A one-dimensional cluster A₄B with contact forces

The real line holds four bosons A of mass 9 and one particle B of mass 1. H = Σpᵢ²/2mᵢ + Σgᵢⱼδ(xᵢ − xⱼ) over ten pairs (ħ = 1), where g(AA) = −2 and g(AB) = −1. Is A₄B stable, and where is the bottom E of its spectrum?

Decimal bounds, including those on the margin of stability, are rounded outwards (lower ones down, upper ones up). Percentages come from the printed bounds.

A pair of reduced mass μ has the cusp exp(−κ|x|), with κ = −μg: κ(AA) = 2 × 9/2 = 9 and κ(AB) = 1 × 9/10 = 9/10. So A₂ is bound at −½ × 9 × 2 = −9 and AB is bound at −½ × 9/10 × 1 = −9/20.

Hall–Post: the internal kinetic energy is the sum of the pairs' relative ones with weights (mᵢ + mⱼ)/37, and each weight divides that pair's energy. That gives E ≥ −6 × 9/(18/37) − 4 × (9/20)/(10/37) = −5883/50 = −117.66000.

Barta: E is at least the least Hψ/ψ of any positive ψ. The product ψ of the ten cusps cancels every δ, and decays in each gap at the rate a = Σκ of the pairs spanning it. With vᵢ = −∂ᵢ ln ψ/mᵢ, the three orderings up to reflection have
ordering | a | v | Hψ/ψ = −Σ½mv² | probability
AAAAB | 279/10, 189/5, 297/10, 18/5 | −31/10, −11/10, 9/10, 29/10, 18/5 | −8649/200 − 1089/200 − 729/200 − 7569/200 − 162/25 = −4833/50 | 217/256
AAABA | 279/10, 189/5, 297/10, 279/10 | −31/10, −11/10, 9/10, 9/5, 31/10 | −8649/200 − 1089/200 − 729/200 − 81/50 − 8649/200 = −486/5 | 7/64
AABAA | 279/10, 189/5, 189/5, 279/10 | −31/10, −11/10, 0, 11/10, 31/10 | −8649/200 − 1089/200 − 1089/200 − 8649/200 = −4869/50 | 11/256
The least value, in AABAA, proves E ≥ −4869/50 = −97.38000. The probabilities go as 1/Πa, halved for AABAA with no separate mirror image, and averaging gives E ≤ −387/4 = −96.75000.

The v need not be a gradient. Squaring ∂ᵢ + mᵢvᵢ proves E ≥ −max Σ½mv² whenever the separation speeds of two neighbours, before and after their exchange, add up to at least −2g: 4 for AA and 2 for AB. The optimum rounds to this, with v reversed and negated in mirror images.
ordering | v | Σ½mv²
AAAAB | −3.1, −1.1, 0.9, 2.9, 3.63 | 96.76845
AAABA | −3.1, −1.1, 0.9, 1.81, 3.08 | 96.66185
AABAA | −3.09, −1.09, 0, 1.09, 3.09 | 96.6258
In AAAAB, for instance, AA has 2 × 2 = 4 and AB has 0.73 + 1.27 = 2 with AAABA. Hence E ≥ −96.76845.

For an upper bound, let the rate in a gap depend freely on the two groups that it separates: a = 27.9 for A–A₃B, 3.6 for B–A₄, 37.8 for A₂–A₂B and 29.7 for AB–A₃.
ordering | probability, rounded to sum to 1 | v | Σ½mv² | contacts Σga
AAAAB | 0.8476 | −3.1, −1.1, 0.9, 2.9, 3.6 | 96.66 | −55.8 − 75.6 − 59.4 − 3.6 = −194.4
AAABA | 0.1094 | −3.1, −1.1, 0.9, 1.8, 3.1 | 97.20 | −55.8 − 75.6 − 29.7 − 27.9 = −189
AABAA | 0.0430 | −3.1, −1.1, 0, 1.1, 3.1 | 97.38 | −55.8 − 37.8 − 37.8 − 55.8 = −187.2
The unrounded entries give E ≤ −96.75000, and sums of 3, 8 and 24 such functions, with identical particles told apart and then symmetrized, give −96.75026, −96.75027 and −96.75029 (4.6 s).

Against E ≤ −96.75029, relative gaps are 22% for Hall–Post, 0.65% for Barta and 0.00014% for the unrounded v, whose bound is −96.75043 (10 ms). Uncertified, the optimum's multipliers (and the trial state) give probability 0.846 (0.847) to AAAAB, 0.110 (0.110) to AAABA and 0.044 (0.043) to AABAA, while ⟨δ⟩ is 15.07 (15.07) for AA and 3.17 (3.17) for AB.

The same bound on the fragments gives thresholds of −90 for B + A₄, at least −39.8253 for A + A₃B, −729/20 for AB + A₃ and at least −19.7251 for A₂ + A₂B. So A₄B is stable, by at least 6.75029 and at most 6.75043, against B + A₄.